Onsager's lower bound for Bi¹²⁺

The bismuth ion Bi¹²⁺ has 71 electrons and a fixed nucleus, with H = Σᵢ(−½∇ᵢ² − 83/rᵢ) + W (continuum, nonrelativistic, atomic units), where W sums 1/rᵢⱼ over 2485 pairs. Bound its lowest energy E by replacing W with a one-electron potential.

Bounds are rounded outwards (lower ones down, upper ones up). Gaps and percentages come from the printed numbers.

The Hartree–Fock determinant [Xe] 4f¹⁴ 5d³ ⁴F gives E ≤ −20052. Its repulsion, 7045, is a spherical Hartree energy of 7404 less X = 359 for exchange and self-interaction. Dropping W leaves hydrogenic shells with 2, 8, 18, 32 and 11 electrons, so E ≥ −83²(2/2 + 8/8 + 18/18 + 32/32 + 11/50) ≥ −29072.

Smear each electron into a unit cloud ∝ exp(−|x − xᵢ|²/s²). By Newton's theorem two clouds repel by at most 1/rᵢⱼ, and the 71 clouds minus any screening charge σ have positive Coulomb energy, a square that we drop. If σ is a sum of Gaussians with charges q and radii a,

W ≥ Σᵢu(rᵢ) − D,  u(r) = Σq erf(r/√(a² + s²))/r − 1/(√(2π)s),  D = ΣΣqq′/√(π(a² + a′²)).

The electrons are now independent, so E is at least the sum of the 71 lowest levels of −½∇² − 83/r + u, less D. One Gaussian, with q = 57, a = 0.21 and s = 0.058, makes u = 57 erf(r/√0.047464)/r − 1/(0.058√(2π)) and D = 57²/(0.21√(2π)) ≤ 6172.21. Sturm counts bound the levels from below, per electron: 1s² −3157.06, 2s² −584.84, 2p⁶ −581.50, 3s² −147.45, 3p⁶ −141.83, 3d¹⁰ −129.59, 4s² −52.83, 4p⁶ −49.26, 4d¹⁰ −41.73, 5s² −31.04, 4f¹⁴ −29.97, 5p⁶ −29.54, 5d³ −26.54, so E ≥ −14971.62 − 6172.21 ≥ −21144.

Mean radii run from 0.018 to 1.0, so let each electron take, at each r, the allowed s that makes u largest. Each row refits the parameters (the first four rows start from the later ones), and its gap is measured from −20052.

Gaussians in σ | total charge | allowed widths | E ≥ | gap | gap/X | seconds
1 | 57 | 0.058 | −21144 | 1092 | 3.04 | 0.8
5 | 71.02 | 0.046 | −20754 | 702 | 1.96 | 0.9
4 | 71 | 0.027, 0.091 | −20520 | 468 | 1.30 | 2
5 | 71.21 | 0.021, 0.049, 0.12 | −20460 | 408 | 1.14 | 1
1 | 55.3 | all | −20939 | 887 | 2.47 | 0.6
2 | 66.3 | all | −20452 | 400 | 1.11 | 0.7
3 | 68.8 | all | −20407 | 355 | 0.989 | 2
4 | 70.7 | all | −20400 | 348 | 0.969 | 2
5 | 70.9 | all | −20398 | 346 | 0.964 | 3

Of the first row's gap, more Gaussians alone remove 36%, free widths alone 19%, and both 68%.

With the single width 0.046, (q, a) = (0.82, 0.048), (5.2, 0.058), (15.8, 0.12), (31.7, 0.32), (17.5, 0.73) gives D ≤ 6999.96 and, per electron, the lower bounds 1s² −3087.41, 2s² −541.32, 2p⁶ −531.33, 3s² −138.60, 3p⁶ −130.91, 3d¹⁰ −113.49, 4s² −42.26, 4p⁶ −38.59, 4d¹⁰ −31.08, 4f¹⁴ −20.57, 5s² −19.55, 5p⁶ −18.22, 5d³ −15.82, so E ≥ −13753.72 − 6999.96 ≥ −20754.

The last row's (q, a) = (1.6, 0.017), (5.4, 0.048), (14.9, 0.12), (32.6, 0.32), (16.4, 0.74) gives D ≤ 7318.46 (the unrounded sum of self-energies near 60.1, 242, 738, 1325, 145 and cross terms near 191, 222, 184, 40.0, 702, 614, 135, 1604, 368, 748). At a few radii, with one term for each Gaussian and the smeared electron's self-energy last, adding the terms as rounded:

r | best s | u(r) | screened charge 83 − ru
0.01 | 0.012 | 81 + 121 + 139 + 115 + 25 − 33 = 448 | 78.5
0.03 | 0.018 | 49 + 107 + 136 + 114 + 25 − 22 = 409 | 70.7
0.1 | 0.038 | 16.0 + 52.9 + 110.1 + 110.6 + 24.8 − 10.5 = 303.9 | 52.6
0.3 | 0.089 | 5.3 + 18.0 + 49.4 + 86.8 + 23.6 − 4.5 = 178.6 | 29.4
1 | 0.33 | 1.60 + 5.40 + 14.90 + 32.53 + 15.07 − 1.21 = 68.29 | 14.7
3 | 1.3 | 0.53 + 1.80 + 4.96 + 10.85 + 5.44 − 0.31 = 23.27 | 13.2

Its lowest levels, beside those of the bare nucleus:

subshell | electrons | −83²/2n² | level ≥ | running sum
1s | 2 | −3445 | −3012.78 | −6025.56
2s | 2 | −861 | −521.05 | −7067.66
2p | 6 | −861 | −504.07 | −10092.08
3s | 2 | −383 | −133.05 | −10358.18
3p | 6 | −383 | −124.61 | −11105.84
3d | 10 | −383 | −108.42 | −12190.04
4s | 2 | −215 | −37.28 | −12264.60
4p | 6 | −215 | −33.45 | −12465.30
4d | 10 | −215 | −26.25 | −12727.80
4f | 14 | −215 | −16.34 | −12956.56
5s | 2 | −138 | −13.06 | −12982.68
5p | 6 | −138 | −11.61 | −13052.34
5d | 3 | −138 | −9.06 | −13079.52

So E ≥ −13079.52 − 7318.46 ≥ −20398, and the gap of 346 is 1.7% of the upper bound's size and 4.9% of the repulsion. Deleting each Gaussian in turn, without refitting, costs 61, 323, 1078, 1673 and 159.

Evaluating each step in the determinant splits the gap (uncertified):

source | first row | last row
smearing | 451 | 150
square: clouds about their spherical mean | 265 | 192
square: that mean minus σ | 300 | 1
the rest: orbital relaxation, mesh and rounding | 76 | 3

The hole energy, u minus the potential of σ, stands in for exchange. Per electron:

orbital | ⟨r⟩ | s there | exchange | hole energy | ratio
1s | 0.018 | 0.014 | −29.1 | −44.5 | 1.5
2s | 0.077 | 0.031 | −12.1 | −21.0 | 1.7
2p | 0.065 | 0.028 | −12.0 | −23.3 | 1.9
3s | 0.19 | 0.061 | −6.12 | −11.1 | 1.8
3p | 0.18 | 0.058 | −5.99 | −11.7 | 2.0
3d | 0.16 | 0.053 | −5.82 | −12.3 | 2.1
4s | 0.42 | 0.12 | −3.26 | −5.89 | 1.8
4p | 0.42 | 0.12 | −3.11 | −5.92 | 1.9
4d | 0.42 | 0.12 | −2.81 | −5.83 | 2.1
4f | 0.43 | 0.12 | −2.37 | −5.54 | 2.3
5s | 0.89 | 0.29 | −1.22 | −2.55 | 2.1
5p | 0.93 | 0.30 | −1.05 | −2.43 | 2.3
5d | 1.0 | 0.33 | −0.925 | −2.14 | 2.3

Summed over the determinant's electrons, hole energies overshoot exchange by 31, 86, 109, 97 and 15 in shells n = 1, 2, 3, 4 and 5. The gap is 41 times the 5d orbital's binding energy, 8.53, far too coarse for ionization energies.